Counting the levels of the field of an exponential charge

In the continuum in three dimensions, H = −½∇² + V(r) in atomic units, with V(r) = −1/r + (1/r + 1)e^(−2r). For E = −0.01, −0.02 and −0.04, limit the number N(ℓ) of levels below E with angular momentum ℓ, and the total Σ(2ℓ + 1)N(ℓ).

Limits and their constants are rounded outwards to the digits shown (lower ones down, upper ones up), before being turned into whole counts; bounds on q may have an extra margin. The tables' limits and the percentages come from the printed numbers.

In t = ln r, N(ℓ) counts the levels of −d²/dt² − q below −λ², where λ = ℓ + ½ and q = r²(E − V)/0.5. At E = −0.01, q = 2r − 0.02r² + (−2r − 2r²)e^(−2r), which peaks at r ≈ 50 and vanishes at 100. As q ≤ 50.01 ≤ 7.5², only ℓ ≤ 6 can count (Hardy). Each nodal interval needs its own share of ∫q₊^p dt, where q₊ = max(q, 0) (Bargmann for p = 1, otherwise Glaser–Martin–Grosse–Thirring):
∫q₊ dt ≈ 98.500, times 1/2, gives N ≤ 49.26/λ
∫q₊² dt ≈ 3330.0, times 3/16, gives N ≤ 624.4/λ³
∫q₊⁴ dt ≈ 5714200, times 945/8192, gives N ≤ 659200/λ⁷
∫√q₊ dt ≈ 20.610, times 2/π, gives N ≤ 13.13, as V is monotonic (Calogero–Cohn)
Solvable wells in t, with y ∝ r^b, give both limits. Morse's c + A(2y − y²) has ⌈(√A − √(λ² − c))/|b| − ½⌉ levels. A negative count means none. Interval arithmetic proves:
(a) Aimed at ℓ = 0, y = r/50 allows q ≥ −0.59 + 50(2y − y²), so N ≥ ⌈6.571 − √(λ² + 0.59)⌉.
(b) Aimed at ℓ = 0, y = r/50 allows q ≤ 50(2y − y²), so N ≤ ⌈6.572 − λ⌉.
The table has the three integral limits that depend on λ, which are to be rounded down, and the lettered ones, which are to be rounded up. Then come the range that all the limits prove, Calogero and Cohn's included, and the true N from a validated node count.
ℓ | p=1 | p=2 | p=4 | (a) | (b) | proved | N
0 | 98.6 | 5000 | 84400000 | 5.65 | 6.08 | 6–7 | 6
1 | 32.9 | 186 | 38600 | 4.88 | 5.08 | 5–6 | 6
2 | 19.8 | 39.97 | 1090 | 3.95 | 4.08 | 4–5 | 5
3 | 14.1 | 14.6 | 103 | 2.98 | 3.08 | 3–4 | 4
4 | 10.95 | 6.86 | 17.7 | 2.005 | 2.08 | 3 | 3
5 | 8.96 | 3.76 | 4.33 | 1.01 | 1.08 | 2 | 2
6 | 7.58 | 2.28 | 1.35 | 0.02 | 0.08 | 1 | 1
The total, 139, is bracketed by 6 + 15 + 20 + 21 + 27 + 22 + 13 = 124 and 7 + 18 + 25 + 28 + 27 + 22 + 13 = 140. For ℓ ≤ 6, Bargmann alone allows 656, and all the integrals 308. Numerically, as λ rises from ½, N drops at λ ≈ 1.52, 2.57, 3.57, 4.57, 5.57 and 6.57. These have Σλ ≈ 24.37 and Σλ³ ≈ 617.8, which are 49% and 99% of their Lieb–Thirring limits, 49.26 and 624.4.

At E = −0.02, q = 2r − 0.04r² + (−2r − 2r²)e^(−2r), which peaks at r ≈ 25 and vanishes at 50.0. As q ≤ 25 ≤ 5.5², only ℓ ≤ 4 can count. The integrals are about 48.500, 830.03, 357090 and 14.100, so N ≤ 24.26/λ, 155.7/λ³, 41200/λ⁷ and 8.98.
(a) Aimed at ℓ = 0, y = r/25 allows q ≥ −0.59 + 25(2y − y²), so N ≥ ⌈4.500 − √(λ² + 0.59)⌉.
(b) Aimed at ℓ = 0, y = r/25 allows q ≤ 25(2y − y²), so N ≤ ⌈4.500 − λ⌉.
ℓ | p=1 | p=2 | p=4 | (a) | (b) | proved | N
0 | 48.6 | 1250 | 5280000 | 3.58 | 4.00 | 4 | 4
1 | 16.2 | 46.2 | 2420 | 2.81 | 3.00 | 3 | 3
2 | 9.71 | 9.97 | 67.6 | 1.88 | 2.00 | 2 | 2
3 | 6.94 | 3.64 | 6.41 | 0.91 | 1.00 | 1 | 1
4 | 5.40 | 1.71 | 1.11 | −0.07 | 0.00 | 0 | 0
The total is exactly 4 + 9 + 10 + 7 = 30.

At E = −0.04, q = 2r − 0.08r² + (−2r − 2r²)e^(−2r), which peaks at r ≈ 12 and vanishes at 25.0. As q ≤ 12.5 ≤ 4.5², only ℓ ≤ 3 can count. The integrals are about 23.500, 205.13, 22275 and 9.4917, so N ≤ 11.76/λ, 38.47/λ³, 2570/λ⁷ and 6.05.
(a) Aimed at ℓ = 0, y = r/12 allows q ≥ −0.71 + 13(2y − y²), so N ≥ ⌈3.105 − √(λ² + 0.71)⌉.
(b) Aimed at ℓ = 0, y = r/14 allows q ≤ 14(2y − y²), so N ≤ ⌈3.242 − λ⌉.
ℓ | p=1 | p=2 | p=4 | (a) | (b) | proved | N
0 | 23.6 | 308 | 329000 | 2.12 | 2.75 | 3 | 3
1 | 7.84 | 11.4 | 151 | 1.38 | 1.75 | 2 | 2
2 | 4.71 | 2.47 | 4.22 | 0.46 | 0.75 | 1 | 1
3 | 3.36 | 0.90 | 0.40 | −0.50 | −0.25 | 0 | 0
The total is exactly 3 + 6 + 5 = 14.

Where the rounded working above lands on a short decimal, the bound is taken one unit further out, to allow for the digits not shown.